⁷⁰Br in the p3/2–f5/2–p1/2 shell model with a Gaussian force, spin 0

⁷⁰Br is modelled as seven protons and seven neutrons outside an inert ⁵⁶Ni core, in the finite basis of the orbits 1p3/2, 0f5/2 and 1p1/2 at ε = 0, 0.8 and 1.1 MeV. They interact only through the force v exp(−r₁₂²/(0.8 b)²), for oscillator orbitals of length b, with v = −40, −40, 0 and 0 MeV in triplet-even, singlet-even, triplet-odd and singlet-odd states. Bound E, the lowest of the 2,533 levels with spin I = 0.

Bounds are rounded outwards (lower ones down, upper ones up). Gaps come from the printed numbers, and each set of other percentages is rounded to sum to 100%, counting any unlisted rest.

Diagonal elements of the interaction V, in MeV:
p3/2–p3/2, J = 0…3: −1.57, −0.97, −0.46, −1.38
p3/2–f5/2, J = 1…4: −1.70, −0.80, −0.52, −0.80 (T = 0) and 0, −0.16, −0.06, −0.63 (T = 1)
p3/2–p1/2, J = 1, 2: −1.65, −1.38 (T = 0) and 0, −0.92 (T = 1)
f5/2–f5/2, J = 0…5: −1.43, −0.97, −0.47, −0.65, −0.20, −1.35
f5/2–p1/2, J = 2, 3: −0.49, −1.12 (T = 0) and −0.57, −0.05 (T = 1)
p1/2–p1/2, J = 0, 1: −0.78, −1.11
Between J = 0 pairs in p3/2, f5/2, p1/2, V ≈ [−1.57, −0.59, −1.11; −0.59, −1.43, −0.42; −1.11, −0.42, −0.78].

Average over all determinants of protons (p3/2)⁴ (f5/2)³, neutrons (p3/2)⁴ (f5/2)³. Pair counts times means of the unrounded V, isospin 0 then 1, are 10·(−1.2597) + 18·(−0.6453) for p3/2–p3/2, 12·(−0.8329) + 36·(−0.2884) for p3/2–f5/2 and 5.25·(−1.0633) + 9.75·(−0.3750) for f5/2–f5/2. With Σε = 4.8, this centroid, taken without regard to spin, is −49.03.

H is the sum over 91 pairs of V + (ε₁ + ε₂)/13, whose lowest eigenvalues, with their (J, T), are at least −2.679 (0, 1), −2.442 (1, 0), −2.145 (1, 0), −1.567 (2, 0), −1.554 (3, 0) and −1.550 (2, 1). So E ≥ 91·(−2.679) ≥ −243.79. By Yang's bound one pair state holds at most 14·12/(2·24) = 7/2 pairs, so filling the multiplets gives E ≥ (21/2)·(−2.679) + (21/2)·(−2.442) + (21/2)·(−2.145) + (35/2)·(−1.567) + (49/2)·(−1.554) + (35/2)·(−1.550) ≥ −168.92.

Minimizing ⟨H⟩ over two-body density matrices that obey necessary conditions gives a lower bound. Coupled to good angular momentum, the matrix has 63 entries, with ⟨I²⟩ = 0. D, Q and G require ⟨O†O⟩ ≥ 0 for O = aa, a†a† and a†a, and T1 and T2 require ⟨O†O + OO†⟩ ≥ 0 for a†a†a† and a†a†a, in blocks labelled by the rank and isospin of O. Where a row's optimum clearly violates a block not yet imposed, one is named.
conditions | blocks, largest size | E ≥ | gap | violated eigenvalue | time
D | 10, 5 | −200.28 | 1087% | G(1, 0): −9.6 | 30 ms
DQ | 20, 5 | −120.60 | 462% | G(1, 0): −3.9 | 60 ms
DG | 22, 8 | −65.69 | 31% | Q(2, 0): −0.17 | 0.1 s
DQG | 32, 8 | −65.01 | 25% | T2(5/2, 1/2): −0.12 | 0.1 s
+T1 | 45, 22 | −64.45 | 21% | T2(5/2, 1/2): −0.060 | 0.3 s
+T2 | 60, 66 | −63.22 | 11% | – | 1 s
From above, diagonalization (69,784 states, 12 s) gives −61.77. So −63.22 ≤ E ≤ −61.77 MeV, with the lower bound from the +T2 row, whose own certificate isn't printed. Gaps to that upper bound are shares of 12.74 MeV, the trial state's gain below the centroid.

In the trial state, the DQG certificate's squares make up its gap of 3.24 MeV (G 93%, Q 5%, D 2%). Of its 12 G blocks, these matter most. Listed, from unrounded values, are the lowest eigenvalue at the DQ optimum, the MeV lost if the block is dropped, its squares' value in the trial state, and the main transitions in its leading square (where that is well determined).
block | eigenvalue | loss | value | transitions
(0, 1) | −1.68 | 11 | 1.05 | 49% f5/2→f5/2, 33% p3/2→p3/2, 18% p1/2→p1/2
(1, 0) | −3.87 | 4.1 | 0.08 | –
(1, 1) | −1.88 | 3.4 | 0.85 | 31% f5/2→f5/2, 25% p3/2→p3/2, 20% p1/2→p3/2
(3, 0) | −2.71 | 1.2 | 0.09 | 67% f5/2→f5/2, 22% f5/2→p1/2, 9% f5/2→p3/2
(2, 0) | −3.23 | 1.0 | 0.19 | 45% f5/2→p1/2, 33% f5/2→p3/2, 6% p1/2→f5/2
(2, 1) | −0.80 | 0.31 | 0.30 | 38% p1/2→p3/2, 28% f5/2→p1/2, 13% f5/2→f5/2
(3, 1) | −0.68 | 0.17 | 0.22 | 44% f5/2→p1/2, 35% f5/2→f5/2, 9% f5/2→p3/2
(4, 0) | −1.69 | 0.17 | 0.22 | 87% f5/2→p3/2, 13% p3/2→f5/2

The orbits' occupations (uncertified), and the number of pairs in the fullest J = 0 isotriplet:
optimum | p3/2 | f5/2 | p1/2 | pairs
DQ | 5.29 | 6.64 | 2.06 | 29.93
DQG | 7.15 | 3.35 | 3.50 | 3.22
+T1 | 7.25 | 3.31 | 3.44 | 3.53
+T2 | 7.55 | 2.94 | 3.51 | 3.15
diagonalization | 7.90 | 2.22 | 3.88 | 3.04

With ⟨H⟩ ≤ −61.77 added, the last rung proves that the lowest state has, on average, 6.32 to 8.00 nucleons in p3/2, 2.06 to 4.72 in f5/2 and 2.36 to 4.00 in p1/2. So f5/2 holds at least 1.28 fewer than the 6 of simple filling.